Replacing the long-range repulsion in an 11-dot piece of the triangular lattice by a short-range lower bound

The dots, with one orbital each, lie on a triangular grid:

 1   2   3   4   5
   6   7   8   9
    10      11

The 19 nearest-neighbour bonds are 1–2–3–4–5, 6–7–8–9, 1–6, 2–6, 2–7, 3–7, 3–8, 4–8, 4–9, 5–9, 6–10, 7–10, 8–11 and 9–11. The Hamiltonian is H = −t Σ hᵢⱼ + U Σ nᵢ↑nᵢ↓ + Σ Vᵢⱼnᵢnⱼ, where hᵢⱼ = Σσ (c†ᵢσ cⱼσ + h.c.) hops along a bond. Here t = 1 and U = 8, so energies are in units of t. The last sum has each pair of dots once. At r spacings apart, Vᵢⱼ is 2/r rounded to 0.01.

E₀ is the lowest energy of this finite extended Hubbard model with four electrons. How much of the repulsion can a short-range model keep, while staying below it as an operator?

Bounds are rounded outwards (lower ones down, upper ones up), and the uniform repulsion W is rounded down. Errors come from the printed numbers.

Up to one-body terms the repulsion is ½Σᵢⱼ Vᵢⱼnᵢnⱼ, with Vᵢᵢ = U. Its rows for inequivalent dots are:
dot 1: 8.00, 2.00, 1.00, 0.67, 0.50, 2.00, 1.15, 0.76, 0.55, 1.00, 0.58
dot 2: 2.00, 8.00, 2.00, 1.00, 0.67, 2.00, 2.00, 1.15, 0.76, 1.15, 0.76
dot 3: 1.00, 2.00, 8.00, 2.00, 1.00, 1.15, 2.00, 2.00, 1.15, 1.00, 1.00
dot 6: 2.00, 2.00, 1.15, 0.76, 0.55, 8.00, 2.00, 1.00, 0.67, 2.00, 0.76
dot 7: 1.15, 2.00, 2.00, 1.15, 0.76, 2.00, 8.00, 2.00, 1.00, 2.00, 1.15
dot 10: 1.00, 1.15, 1.00, 0.76, 0.58, 2.00, 2.00, 1.15, 0.76, 8.00, 1.00

Put xᵢ = nᵢ − ρᵢ, with ρ = (0.38, 0.4, 0.24, 0.4, 0.38, 0.46, 0.35, 0.35, 0.46, 0.29, 0.29) rounded from the symmetry-averaged density of H's numerical ground state and adjusted so that Σxᵢ = 0; all eigenvalues below are on such neutral vectors. If V − W is positive semidefinite on them, dropping ½x·(V − W)x can only lower the energy. This is Onsager's argument, and it leaves the repulsion W and a one-body potential. The simpler model's ground state, tried in the full H, also gives an upper bound. A uniform on-site W can be as large as V's least eigenvalue, 5.229, whose charge pattern is (0.19, −0.28, 0.00, 0.28, −0.19, −0.14, 0.58, −0.58, 0.14, −0.16, 0.16). With W = 5.22, the dropped term's mean in H's numerical ground state is spread over V's eigenvectors as follows.

eigenvalue v | ⟨x²⟩ along it | ½(v − 5.22)⟨x²⟩
5.229 | 0.3408 | 0.002
5.323 | 0.3076 | 0.016
5.555 | 0.3566 | 0.060
5.669 | 0.3679 | 0.083
5.799 | 0.3007 | 0.087
6.074 | 0.3221 | 0.138
7.098 | 0.2378 | 0.223
7.720 | 0.2156 | 0.270
7.868 | 0.2241 | 0.297
10.874 | 0.0534 | 0.151

A small semidefinite program then chooses, for each of two ranges, a W that is positive semidefinite on neutral vectors and makes that mean nearly least, and V − W ⪰ 0 is checked exactly after rounding. The table has one entry of each symmetry class where some W isn't 0.

dot or pair | V | W on-site | W up to one bond
1 | 8.00 | 5.83 | 6.99
2 | 8.00 | 5.24 | 6.58
3 | 8.00 | 5.34 | 6.45
6 | 8.00 | 5.32 | 6.67
7 | 8.00 | 4.99 | 6.19
10 | 8.00 | 5.85 | 6.61
1–2 | 2.00 | 0 | 0.91
1–6 | 2.00 | 0 | 0.90
2–3 | 2.00 | 0 | 0.67
2–6 | 2.00 | 0 | 0.73
2–7 | 2.00 | 0 | 0.53
3–7 | 2.00 | 0 | 0.61
6–7 | 2.00 | 0 | 0.58
6–10 | 2.00 | 0 | 0.74
7–8 | 2.00 | 0 | 0.51
7–10 | 2.00 | 0 | 0.53

Each interacting model's energy is certified by Cholesky factorization in every spin sector, in about 0.9 s. The best determinant found, which breaks spin symmetry with |n↑ − n↓| up to 0.32, gives −3.353, which is 1.021 above the last row's upper bound. Errors are measured from that bound, as shares of this correlation energy.

W | largest eigenvalue of V − W | dropped term's mean in H's state | Σ⟨nᵢ↑nᵢ↓⟩ in the simpler model | E₀ ≥ | E₀ ≤ | lower bound's error
none (Hartree) | 10.87 | 8.441 | 0.37 | −13.564 | −3.085 | 900%
uniform on-site | 5.65 | 1.327 | 0.14 | −5.765 | −4.300 | 136%
on-site | 5.42 | 1.054 | 0.14 | −5.489 | −4.305 | 109%
up to one bond | 2.20 | 0.227 | 0.12 | −4.607 | −4.368 | 23%
all of V | 0.00 | 0.000 | 0.12 | −4.375 | −4.374 | –

Cutting V off in the fluctuations x, while keeping the one-body potential, isn't safe. Taking U alone or U and the bonds' Vᵢⱼ as W leaves least eigenvalues of −2.77 and −2.94 in V − W, and gives energies of about −1.977 and −4.175, both above E₀.